Moment bounds for a square of two-orbital ions with five electrons

The cluster has eight orbitals and five electrons, with model parameters in eV:
- ions A, B, C and D: orbitals a and b at ε = 0, with a raised by 0.3; U = 1.5, J = 0.3
Each atom has Σ εᵢnᵢ + U Σ nᵢ↑nᵢ↓, plus Kanamori's (U − 5J/2)nᵢnⱼ − 2J Sᵢ·Sⱼ + J(c†ᵢ↑c†ᵢ↓cⱼ↓cⱼ↑ + h.c.) for each pair of its orbitals. The hopping −t Σσ (c†ᵢσ cⱼσ + h.c.) has t = 0.8 for A(a)–B(a), B(a)–C(a), C(a)–D(a) and A(a)–D(a); t = 0.4 for A(b)–B(b), B(b)–C(b), C(b)–D(b) and A(b)–D(b).

E(S) is this finite model's lowest energy with total spin S, measured from 0.9 eV, the rounded minimum without hopping. Do high-degree operators on single atoms or bilinears between atoms give the better lower bound?

Bounds are rounded outwards (lower ones down, upper ones up, after a tiny safety margin that can shift even round values). Gaps and percentages come from the printed numbers, and those marked ≤ are rounded up.

Writing n(s) for n electrons with spin s, the interacting atoms have these lowest energies at and near their fillings:
- A, B, C and D: 0(0) at 0; 1(1/2) at 0; 2(0) at 1.376; 2(1) at 0.9; 3(1/2) at 3.3

Without hopping, a lowest state has 1(1/2) on A, 1(1/2) on B, 1(1/2) on C and 2(1) on D, at 0.9. With it, numerical eigenvectors give E(1/2) ≤ −3.3239, E(3/2) ≤ −2.9840 and E(5/2) ≤ −1.8369. For certified lower bounds we minimize ⟨H⟩ over symmetric moments that make ⟨X†Y⟩ positive semidefinite for X and Y in one list for the whole cluster, in a state annihilated by Σnᵢ − 5, by the total Sᶻ − S and S⁺, and by operators that lead to an impossible sector. The list always has 1, c, c† and the bilinears within each atom.

One route adds the bilinears between atoms, which gives the D, Q and G conditions. The other makes each interacting atom's density matrix positive, and adds the spin-½ parts of its cubic operators c†cc and quintic ones c†c†ccc, with adjoints, in which just one orbital, a hopping one, appears an odd number of times. For example, with A's orbitals numbered in order, the commutator of c₁↑ with that atom's energy is 0.3c₁↑ + 1.5n₁↓c₁↑ + 0.6n₂↑c₁↑ + 0.9n₂↓c₁↑ − 0.3S⁻₂c₁↓ + 0.3c†₁↓c₂↓c₂↑. Spin dressing adds Sᶻc↑ + S⁻c↓, with an ion's spin and another atom's hopping electron.

constraints | moments for each S | seconds | E(1/2) ≥ | E(3/2) ≥ | E(5/2) ≥ | gap/|E(1/2)|
atomic density matrices | 85, 85, 85 | 0.3 | −4.501 | −3.701 | −2.101 | 35%
those + cubic | 197, 197, 197 | 0.6 | −3.690 | −3.137 | −1.9003 | 11%
those + cubic + quintic | 437, 437, 437 | 1.6 | −3.585 | −3.108 | −1.9003 | 7.9%
DQG | 260, 260, 260 | 1.1 | −3.4195 | −2.9975 | −1.8383 | 2.9%
DQG + atomic density matrices | 265, 265, 265 | 1.1 | −3.4195 | −2.9975 | −1.8383 | 2.9%
both routes | 585, 585, 585 | 4.3 | −3.4053 | −2.9971 | −1.8380 | 2.4%
both + spin dressing | 773, 773, 773 | 8.6 | −3.3879 | −2.9963 | −1.8380 | 1.9%

For the doublet, which hopping takes down to −3.32 eV, the atomic route leaves 2.7 times the gap that DQG does. The trial states put the quartet 339.9 meV above the doublet, and the table proves at least 327.6 meV. These are some uncertified optimal moments for S = 1/2, each rounded on its own, where a hop is Σσ (c†c + h.c.).

mean of | first row | with cubic | DQG | last row | trial state, symmetrized
electrons in A(a) | 0.500 | 0.546 | 0.509 | 0.507 | 0.500
electrons in A(b) | 0.750 | 0.704 | 0.741 | 0.743 | 0.750
spin squared on A | 1.062 | 0.924 | 0.896 | 0.869 | 0.851
hop A(a)–B(a) | 1.000 | 0.955 | 0.943 | 0.945 | 0.957
hop A(b)–B(b) | 1.000 | 0.899 | 0.849 | 0.860 | 0.865
spin product of A and B | −0.260 | −0.246 | −0.245 | −0.248 | −0.244

Scaling every hopping changes the comparison as follows.

S | factor | E(S) ≤ | with cubic | gap | DQG | gap
1/2 | 0.25 | −0.4008 | −0.608 | 52% | −0.4988 | 24%
1/2 | 0.5 | −1.1980 | −1.521 | 27% | −1.338 | 12%
1/2 | 2 | −7.9200 | −8.276 | 4.5% | −7.9717 | 0.65%
1/2 | 4 | −17.3945 | −17.683 | 1.7% | −17.4208 | 0.15%
3/2 | 0.25 | −0.4177 | −0.551 | 32% | −0.4484 | 7.3%
3/2 | 0.5 | −1.1130 | −1.315 | 18% | −1.1563 | 3.9%
3/2 | 2 | −6.8997 | −7.008 | 1.6% | −6.9047 | 0.072%
3/2 | 4 | −14.8518 | −14.9279 | 0.51% | −14.8544 | 0.018%
5/2 | 0.25 | −0.39999 | −0.40001 | ≤0.01% | −0.40001 | ≤0.01%
5/2 | 0.5 | −0.79999 | −0.8298 | 3.7% | −0.80001 | ≤0.01%
5/2 | 2 | −4.2186 | −4.2733 | 1.3% | −4.2199 | 0.031%
5/2 | 4 | −9.00936 | −9.0642 | 0.61% | −9.01009 | ≤0.01%